How a Zeeman field on C7 polarizes the rest of tetrathiafulvalene

Tetrathiafulvalene, C₆H₄S₄, has the SMILES C1=CSC(=C2SC=CS2)S1, whose order numbers its heavy atoms. It is held planar, with these (y, z) in Å and their images under y → −y and z → −z: C1 (0.67, −3.15), S3 (−1.46, −1.62), C4 (0, −0.67). Hydrogens lie on the outer bisectors, with C–H = 1.09 Å. Ĥ is the Coulomb Hamiltonian of 14 π electrons (90 more are frozen) in 10 orbitals: π₁² π₂² π₃² π₄² π₅² π₆² π₇² of Hartree–Fock (RHF) in 6-31G, and the 3 virtual π combinations closest to the STO-3G space. Its rounded integrals define a finite-basis problem, not the continuum one. Energies are in Eh, with totals counted from E(RHF) = −1819.230 Eh. The Fock levels are π₁ −0.581 (21% each on C4 and C5), π₂ −0.528, π₃ −0.438 (17% each on C4 and C5), π₄ −0.418, π₅ −0.401, π₆ −0.338, π₇ −0.245, π₈ 0.240 (42% each on C4 and C5), π₉ 0.243 and π₁₀ 0.244. Percentages are uncertified weights of orbitals on atoms and, below, of vectors in excitations i → a of the RHF determinant (only the largest are listed).

ψ is the lowest of 1280 ¹Ag states (in D₂h), with energy E₀. Let O_b be the π spin S_z on atom b, in Löwdin-orthogonalized projections of the valence STO-3G functions. Adding −εO_a to Ĥ, where a is C7, changes ⟨O_b⟩ by εR_b to first order. Bound R_b, first when b is S9. Bounds are rounded outwards. Widths are taken from the printed bounds; other table entries, intermediate steps and diagnostics use unrounded values.

As an exception, the self-response's ratio to the uncoupled one comes from the printed numbers. Its range is rounded outwards.

R_b = 2⟨f|K⁻¹|g⟩, where K = Ĥ − E₀, and f and g are O_aψ and O_bψ, both triplets. An untimed diagonalization, then verified, supplies ψ and the gap in K ⪰ Δ for each symmetry in which f has a part:
symmetry | states | lowest state | Δ | f consists of | ‖f‖ | ‖g‖ | ⟨f, g⟩
³Ag | 1700 | 83% π₆ → π₈ | 0.369 | 47% π₅ → π₁₀ and 41% π₄ → π₉ | 0.0661 | 0.0919 | −0.0044
³B₃g | 1740 | 35% π₆ → π₉ | 0.195 | 30% π₃ → π₁₀ and 25% π₆ → π₉ | 0.2814 | 0.0922 | −0.0005
³B₁u | 1750 | 70% π₇ → π₈ | 0.179 | 47% π₅ → π₉ and 41% π₄ → π₁₀ | 0.0662 | 0.0956 | −0.0044
³B₂u | 1740 | 34% π₆ → π₁₀ | 0.195 | 30% π₃ → π₉ and 24% π₆ → π₁₀ | 0.2814 | 0.0918 | −0.0004

For any x and y, with residuals r = f − Kx and s = g − Ky, J = ⟨f, y⟩ + ⟨x, s⟩ is off by ⟨r|K⁻¹|s⟩. As ‖2K⁻¹ − 1/Δ‖ ≤ 1/Δ, R_b lies in 2J + (⟨r, s⟩ ± ‖r‖‖s‖)/Δ, summed over symmetries (Barnsley–Robinson). With x = y = 0 this is (−0.004356 ± 0.06613×0.09189)/0.369 + (−0.0004934 ± 0.2814×0.09219)/0.195 + (−0.004357 ± 0.06616×0.09560)/0.179 + (−0.0004414 ± 0.2814×0.09179)/0.195 ≈ [−0.36, 0.28]. Taking x = f/ω, with f's mean excitation energy ω = 0.422, 0.232, 0.422 and 0.232, and y likewise, gives −0.1154 + (−6.340×10⁻⁵ ± 0.005996×0.01583)/0.369 + (−7.501×10⁻⁵ ± 0.1090×0.02183)/0.195 + (−7.447×10⁻⁵ ± 0.006004×0.02943)/0.179 + (3.467×10⁻⁵ ± 0.1090×0.02148)/0.195 ≈ [−0.142, −0.090]. Later rows make J stationary in larger spaces: the span of O_cψ over all atoms c, or excitations of the determinant. Widths are relative to the uncertified R_b = −0.125.
x and y | dimension | ms | 2J | centre shift | ± | R_b | relative width | R_a
x = y = 0 | 0 | 44 | 0 | −0.041 | 0.317 | [−0.36, 0.28] | 512% | [0.00, 1.70]
x ∝ f, y ∝ g | 4 | 64 | −0.1154 | −0.0008 | 0.0254 | [−0.142, −0.090] | 42% | [1.40, 1.66]
span of all O_cψ | 9 | 51 | −0.1181 | −0.0068 | 0.0157 | [−0.141, −0.109] | 26% | [1.46, 1.61]
singles | 21 | 280 | −0.087 | −0.065 | 0.227 | [−0.38, 0.08] | 368% | [1.09, 2.77]
up to doubles | 294 | 96 | −0.089 | −0.064 | 0.21 | [−0.37, 0.06] | 344% | [1.11, 2.75]
up to triples | 1617 | 110 | −0.1233 | −0.0059 | 0.0205 | [−0.150, −0.108] | 34% | [1.50, 1.67]
up to quadruples | 4200 | 200 | −0.1234 | −0.0055 | 0.0142 | [−0.144, −0.114] | 24% | [1.50, 1.65]
up to quintuples | 6342 | 380 | −0.124864 | 0.000033 | 0.000159 | [−0.12499, −0.12467] | 0.26% | [1.52615, 1.52693]

Pooling the symmetries, with one gap and total norms, would make the doubles' interval 1.4 times as wide. The 9 vectors made from the correlated ψ give an interval 13 times narrower than the 294 excitations of the determinant.

For all atoms, beside the uncertified sum over uncoupled RHF orbitals:
b | bonds from C7 | ⟨f, g⟩ | uncoupled | x ∝ f, y ∝ g | span of all O_cψ | up to quintuples | first of all the trial spaces to fix the sign
C7 | 0 | 0.1671 | 0.377 | [1.40, 1.66] | [1.46, 1.61] | [1.52615, 1.52693] | x ∝ f, y ∝ g
S6 | 1 | −0.0078 | −0.014 | [0.007, 0.059] | [0.025, 0.058] | [0.04145, 0.04178] | x ∝ f, y ∝ g
C8 | 1 | −0.1496 | −0.321 | [−1.57, −1.32] | [−1.53, −1.38] | [−1.44350, −1.44272] | x ∝ f, y ∝ g
C5 | 2 | −0.0002 | −0.001 | [−0.009, 0.006] | [−0.0045, 0.0004] | [−0.00207, −0.00187] | up to quintuples
S9 | 2 | −0.0096 | −0.038 | [−0.142, −0.090] | [−0.141, −0.109] | [−0.12499, −0.12467] | x ∝ f, y ∝ g
C4 | 3 | 0.0001 | −0.002 | [−0.006, 0.008] | [−0.0010, 0.0039] | [0.00138, 0.00158] | up to quintuples
S3 | 4 | 0.0001 | −6×10⁻⁵ | [−0.025, 0.027] | [−0.015, 0.017] | [0.00075, 0.00107] | up to quintuples
S10 | 4 | −0.0001 | −0.0004 | [−0.026, 0.026] | [−0.017, 0.016] | [−0.00076, −0.00044] | up to quintuples
C1 | 5 | 3×10⁻⁶ | 3×10⁻⁶ | [−0.13, 0.13] | [−0.08, 0.07] | [−0.00027, 0.00051] | never
C2 | 5 | −9×10⁻⁶ | −4×10⁻⁵ | [−0.13, 0.13] | [−0.07, 0.08] | [−0.00056, 0.00023] | never

Alternation of the sign with the number of bonds provably fails at S6, C5, S9, C4 and S10. The uncoupled estimate has the wrong sign at S6 and C4. By the best bounds on R_a, the self-response is 4.04 to 4.06 times the uncoupled one.